Envelope bounds from Coulomb and oscillator tangents

(a) A particle in four dimensions has H = −∇² + V with V = r²/2 + 2√(r² + 16) (ħ²/2m = 1). E(n, ℓ) is the level with n radial nodes and angular momentum ℓ. Enclose E(0, 4), E(1, 0) and E(2, 1).
(b) As in (a), with V = r² + 2√(r² + 16).
(c) As in (a), with V = 8r² + 2√(r² + 16).

Bounds are rounded outwards (lower ones down, upper ones up). Percentage gaps come from the rounded numbers as printed.

(a) Here V′ = r + 2r/√(r² + 16), and
  (r²V′)′ = 3r² + 4r²(r² + 24)/(r² + 16)^(3/2) ≥ 0
  (V′/r)′ = −2r/(r² + 16)^(3/2) ≤ 0
So V is convex in −1/r and concave in r². It lies above each tangent A − Z/r, with levels A − Z²/(2n + 2ℓ + 3)², and below each tangent B + ω²r², with levels B + ω(4n + 2ℓ + 4).

E(0, 4). The best Coulomb contact solves r³V′ = 121/2, near r = 2.55. At r = 5/2, Z = r²V′ = 125/8 + 125√89/178 and A = V + rV′ = 75/8 + 114√89/89, so E ≥ 75/8 + 114√89/89 − (125/88 + 125√89/1958)² > 17.36. For the oscillator r³V′ = 72 near 2.67. At r = 8/3, ω² = V′/(2r) = 1/2 + 3√13/52 and B = V − rV′/2 = 88√13/39, so E ≤ 88√13/39 + 12√(1/2 + 3√13/52) < 18.24.

E(1, 0). The best Coulomb contact solves r³V′ = 25/2, near r = 1.71. At r = 5/3, Z = r²V′ = 2375/351 and A = V + rV′ = 367/26, so E ≥ 367/26 − (475/351)² > 12.28. For the oscillator r³V′ = 32 near 2.17. At r = 2, ω² = V′/(2r) = 1/2 + √5/10 and B = V − rV′/2 = 18√5/5, so E ≤ 18√5/5 + 8√(1/2 + √5/10) < 14.86.

E(2, 1). The best Coulomb contact solves r³V′ = 81/2, near r = 2.31. At r = 7/3, Z = r²V′ = 343/27 + 686√193/1737 and A = V + rV′ = 49/6 + 484√193/579, so E ≥ 49/6 + 484√193/579 − (343/243 + 686√193/15633)² > 15.69. For the oscillator r³V′ = 98 near 2.89. At r = 3, ω² = V′/(2r) = 7/10 and B = V − rV′/2 = 41/5, so E ≤ 41/5 + 14√(7/10) = 41/5 + 7√70/5 < 19.92.

The bounds, and their gap as a share of the state's kinetic energy, are
level | lower | upper | numerical (uncertified) | kinetic energy (uncertified) | gap
E(0, 4) | 17.36 | 18.24 | 18.214 | 5.03 | 17%
E(1, 0) | 12.28 | 14.86 | 14.824 | 3.37 | 77%
E(2, 1) | 15.69 | 19.92 | 19.843 | 5.81 | 73%

(b) Here V′ = 2r + 2r/√(r² + 16), and
  (r²V′)′ = 6r² + 4r²(r² + 24)/(r² + 16)^(3/2) ≥ 0
  (V′/r)′ = −2r/(r² + 16)^(3/2) ≤ 0
So V is convex in −1/r and concave in r².

E(0, 4). The best Coulomb contact solves r³V′ = 121/2, near r = 2.23. At r = 9/4, Z = r²V′ = 729/32 + 729√337/2696 and A = V + rV′ = 243/16 + 209√337/337, so E ≥ 243/16 + 209√337/337 − (729/352 + 729√337/29656)² > 20.21. For the oscillator r³V′ = 72 near 2.33. At r = 7/3, ω² = V′/(2r) = 1 + 3√193/193 and B = V − rV′/2 = 337√193/579, so E ≤ 337√193/579 + 12√(1 + 3√193/193) < 21.32.

E(1, 0). The best Coulomb contact solves r³V′ = 25/2, near r = 1.50. At r = 3/2, Z = r²V′ = 27/4 + 27√73/146 and A = V + rV′ = 27/4 + 82√73/73, so E ≥ 27/4 + 82√73/73 − (27/20 + 27√73/730)² > 13.57. For the oscillator r³V′ = 32 near 1.90. At r = 2, ω² = V′/(2r) = 1 + √5/10 and B = V − rV′/2 = 18√5/5, so E ≤ 18√5/5 + 8√(1 + √5/10) < 16.90.

E(2, 1). The best Coulomb contact solves r³V′ = 81/2, near r = 2.02. At r = 2, Z = r²V′ = 16 + 8√5/5 and A = V + rV′ = 12 + 24√5/5, so E ≥ 12 + 24√5/5 − (16/9 + 8√5/45)² > 18.00. For the oscillator r³V′ = 98 near 2.52. At r = 5/2, ω² = V′/(2r) = 1 + 2√89/89 and B = V − rV′/2 = 153√89/178, so E ≤ 153√89/178 + 14√(1 + 2√89/89) < 23.53.

The bounds, and their gap as a share of the state's kinetic energy, are
level | lower | upper | numerical (uncertified) | kinetic energy (uncertified) | gap
E(0, 4) | 20.21 | 21.32 | 21.306 | 6.61 | 17%
E(1, 0) | 13.57 | 16.90 | 16.880 | 4.41 | 76%
E(2, 1) | 18.00 | 23.53 | 23.476 | 7.67 | 72%

(c) Here V′ = 16r + 2r/√(r² + 16), and
  (r²V′)′ = 48r² + 4r²(r² + 24)/(r² + 16)^(3/2) ≥ 0
  (V′/r)′ = −2r/(r² + 16)^(3/2) ≤ 0
So V is convex in −1/r and concave in r².

E(0, 4). The best Coulomb contact solves r³V′ = 121/2, near r = 1.38. At r = 7/5, Z = r²V′ = 5488/125 + 686√449/11225 and A = V + rV′ = 1176/25 + 996√449/2245, so E ≥ 1176/25 + 996√449/2245 − (5488/1375 + 686√449/123475)² > 39.5. For the oscillator r³V′ = 72 near 1.45. At r = 3/2, ω² = V′/(2r) = 8 + 2√73/73 and B = V − rV′/2 = 137√73/146, so E ≤ 137√73/146 + 12√(8 + 2√73/73) < 42.5.

E(1, 0). The best Coulomb contact solves r³V′ = 25/2, near r = 0.933. At r = 1, Z = r²V′ = 16 + 2√17/17 and A = V + rV′ = 24 + 36√17/17, so E ≥ 24 + 36√17/17 − (16/5 + 2√17/85)² > 21.8. For the oscillator r³V′ = 32 near 1.18. At r = 5/4, ω² = V′/(2r) = 8 + 4√281/281 and B = V − rV′/2 = 537√281/1124, so E ≤ 537√281/1124 + 8√(8 + 4√281/281) < 31.0.

E(2, 1). The best Coulomb contact solves r³V′ = 81/2, near r = 1.25. At r = 4/3, Z = r²V′ = 1024/27 + 16√10/45 and A = V + rV′ = 128/3 + 44√10/15, so E ≥ 128/3 + 44√10/15 − (1024/243 + 16√10/405)² > 33.1. For the oscillator r³V′ = 98 near 1.56. At r = 3/2, ω² = V′/(2r) = 8 + 2√73/73 and B = V − rV′/2 = 137√73/146, so E ≤ 137√73/146 + 14√(8 + 2√73/73) < 48.2.

The bounds, and their gap as a share of the state's kinetic energy, are
level | lower | upper | numerical (uncertified) | kinetic energy (uncertified) | gap
E(0, 4) | 39.5 | 42.5 | 42.45 | 17.2 | 17%
E(1, 0) | 21.8 | 31.0 | 30.97 | 11.5 | 80%
E(2, 1) | 33.1 | 48.2 | 48.18 | 20.1 | 75%